Density-matrix bounds for NaBH as the Na–B bond stretches, (3e, 7o)

The model geometry is Cs, with these bond lengths in Å: Na–B 2.42; B–H 1.23. Angle: H–B–Na 156°. From there Na–B is set to r = 2.1, 2.42, 2.9, 3.5, 4.1, 4.8 and 6 Å, the pieces moving rigidly. At each point H is the Coulomb Hamiltonian of 3 electrons in the 7 natural orbitals of a ²A′ CASSCF/cc-pVDZ solution, with 7 inner orbitals (6 a′, 1 a″) kept full. This finite model is defined by its integrals in double precision, and its lower bounds say nothing about the continuum.

Orbitals at 2.42 Å (Cs labels; main atomic weights; outer means beyond the valence shells):
1 (a′): σ(Na–B); B 2s 52%, B 2p 27%
2 (a′): on B; B 2p 85%
3 (a″): B 2pπ
4 (a′): σ*(Na–B); Na 3s 55%, B 2p 13%, non-valence 15%
5 (a′): partly outer
6 (a′): partly outer B d
7 (a″): outer B d

E(r) is H's lowest doublet eigenvalue, in millihartree (mEh) from −186.996 hartree. The correlation energy will mean its depth below Φ, the high-spin determinant of these orbitals with most weight in that state. How do the lower bounds hold up along this path, and what do they prove about its shape?

Energy bounds are rounded outwards (lower ones down, upper ones up). The gaps and percentages that follow come from the printed numbers, and are rounded up where marked ≤.

⟨H⟩ is linear in the one- and two-electron density matrices (the moments), so its minimum under conditions that every state obeys is a lower bound, here certified in interval arithmetic. The minimizing moments are called the optimum. With annihilators a, occupations n = a†a and their total N, ⟨B†B⟩ ≥ 0 for any linear combination B of monomials aa (D), a†a† (Q) or a†a (G). For aaa (T1) or a†aa (T2), the three-electron terms cancel in ⟨B†B + BB†⟩ ≥ 0. With S_z = S = 1/2, the sum rules are ⟨X(N↑ − 2)⟩ = ⟨X(N↓ − 1)⟩ = ⟨XS₊⟩ = 0 for X = 1 or a†a.

Full CI gives the trial state Ψ (²A′), which is numerically exact, so the gaps below are the lower bounds' own slack.
r | natural occupations | weight of Φ | correlation energy | E ≤
2.1 Å | 1.91 0.99 0.05 0.03 0.01 0.01 0.00 | 0.94 | 46.4 | −31.634
2.42 Å | 1.91 0.99 0.05 0.03 0.01 0.01 0.00 | 0.94 | 45.2 | −45.292
2.9 Å | 1.89 0.98 0.05 0.05 0.02 0.01 0.00 | 0.93 | 47.7 | −35.952
3.5 Å | 1.86 1.00 0.06 0.06 0.01 0.00 0.00 | 0.93 | 46.0 | −30.124
4.1 Å | 1.86 1.00 0.07 0.07 0.01 0.00 0.00 | 0.93 | 46.1 | −29.195
4.8 Å | 1.86 1.00 0.07 0.07 0.01 0.00 0.00 | 0.93 | 46.3 | −28.843
6 Å | 1.85 1.00 0.07 0.07 0.01 0.00 0.00 | 0.93 | 46.4 | −28.615

Lower bounds, with each gap as a share of the correlation energy:
r | DQ | DQG | DQG+T1 | DQG+T1+T2
2.1 Å | −61.7 (65%) | −32.121 (1.0%) | −32.046 (0.89%) | −31.635 (≤ 0.0022%)
2.42 Å | −74.2 (64%) | −45.773 (1.1%) | −45.697 (0.90%) | −45.293 (≤ 0.0023%)
2.9 Å | −64.6 (60%) | −36.461 (1.1%) | −36.401 (0.94%) | −35.953 (≤ 0.0021%)
3.5 Å | −43.28 (29%) | −30.205 (0.18%) | −30.203 (0.17%) | −30.125 (≤ 0.0022%)
4.1 Å | −37.47 (18%) | −29.228 (0.072%) | −29.226 (0.067%) | −29.196 (≤ 0.0022%)
4.8 Å | −34.63 (12%) | −28.857 (0.030%) | −28.855 (0.026%) | −28.844 (≤ 0.0022%)
6 Å | −33.05 (9.6%) | −28.619 (0.0086%) | −28.619 (0.0086%) | −28.616 (≤ 0.0022%)
mean seconds | 0.3 | 0.5 | 0.9 | 6.0

Next is the DQG optimum, uncertified. An eigenvalue is the least value of a condition's mean square over B with coefficients of norm 1 (– if above −10⁻⁵).
r | DQG gap | largest difference from Ψ's occupations | T1 eigenvalue | T2 eigenvalue | gap closed by T1
2.1 Å | 0.487 | 0.0016 | −0.00059 | −0.0014 | 15%
2.42 Å | 0.481 | 0.0016 | −0.00061 | −0.0015 | 16%
2.9 Å | 0.509 | 0.0017 | −0.00070 | −0.0018 | 12%
3.5 Å | 0.081 | 0.0005 | −0.00008 | −0.00045 | 2.5%
4.1 Å | 0.033 | 0.0002 | −0.00006 | −0.00019 | 6.1%
4.8 Å | 0.014 | 0.0001 | −0.00003 | −0.00008 | 14%
6 Å | 0.004 | < 0.0001 | – | −0.00002 | 0%

At 2.42 Å, Ψ has the leading weights |2100000⟩ 0.943, |0120000⟩ 0.021, |0102000⟩ 0.0092 (digits are occupations of that point's natural orbitals, in order). The DQG optimum violates T2, for example on orbitals 1 [σ(Na–B)], 2 [on B], 3 [B 2pπ] and 7 [outer B d]. Take B₁ = a†₃↓a₂↑a₁↑ and B₂ = a†₃↓a₇↑a₃↑ (braces are anticommutators).
rounded mean of | Ψ | DQG
{B₁†, B₁} = n₁↑n₂↑(1−n₃↓) + (1−n₁↑)(1−n₂↑)n₃↓ = n₃↓ + n₁↑n₂↑ − n₁↑n₃↓ − n₂↑n₃↓ | 0.9446 | 0.9450
{B₂†, B₂} = n₃↑(1−n₃↓)n₇↑ + (1−n₃↑)n₃↓(1−n₇↑) | 0.0004 | 0.0001
{B₁†, B₂} = [(1−n₃↓) + n₃↓]a†₁↑a†₂↑a₇↑a₃↑ = a†₁↑a†₂↑a₇↑a₃↑ | −0.0199 | −0.0224
For B = B₁ + 27B₂, the last column gives ⟨B†B + BB†⟩ = 0.9450 + 729×0.0001 − 54×0.0224 = −0.1917, against 0.1616 in Ψ. Alone, this 2×2 block gives E ≥ −45.747, closing 5.4% of the gap.

At 2.9 Å, where the DQG gap is largest in mEh, Ψ has the leading weights |2100000⟩ 0.931, |0102000⟩ 0.020, |0120000⟩ 0.013. The DQG optimum violates T2, for example on orbitals 1 [σ(Na–B)], 2 [mixed], 4 [B 2pπ] and 7 [outer B d]. Take B₁ = a†₄↓a₂↑a₁↑ and B₂ = a†₄↓a₇↑a₄↑.
rounded mean of | Ψ | DQG
{B₁†, B₁} = n₁↑n₂↑(1−n₄↓) + (1−n₁↑)(1−n₂↑)n₄↓ = n₄↓ + n₁↑n₂↑ − n₁↑n₄↓ − n₂↑n₄↓ | 0.9333 | 0.9336
{B₂†, B₂} = n₄↑(1−n₄↓)n₇↑ + (1−n₄↑)n₄↓(1−n₇↑) | 0.0004 | 0.0000
{B₁†, B₂} = [(1−n₄↓) + n₄↓]a†₁↑a†₂↑a₇↑a₄↑ = a†₁↑a†₂↑a₇↑a₄↑ | −0.0191 | −0.0220
In the last column B₂ has a mean square of about zero, which by Cauchy–Schwarz leaves no room for such a cross term. For B = B₁ + 27B₂, ⟨B†B + BB†⟩ = 0.9336 + 729×0.0000 − 54×0.0220 = −0.2544, against 0.1935 in Ψ. Alone, this 2×2 block gives E ≥ −36.431, closing 5.9% of the gap.

One point's lower bound and another's upper bound enclose E(6 Å) − E(2.42 Å), which the trial energies put at 16.677.
conditions | at least | at most | width over that
DQG | −28.619 − (−45.292) = 16.673 | −28.615 − (−45.773) = 17.158 | 2.9%
DQG+T1 | −28.619 − (−45.292) = 16.673 | −28.615 − (−45.697) = 17.082 | 2.5%
DQG+T1+T2 | −28.616 − (−45.292) = 16.676 | −28.615 − (−45.293) = 16.678 | 0.012%
DQG proves that 2.42 Å is the lowest of these points in this orbital space, whereas DQ cannot rule out 2.1 Å or 2.9 Å.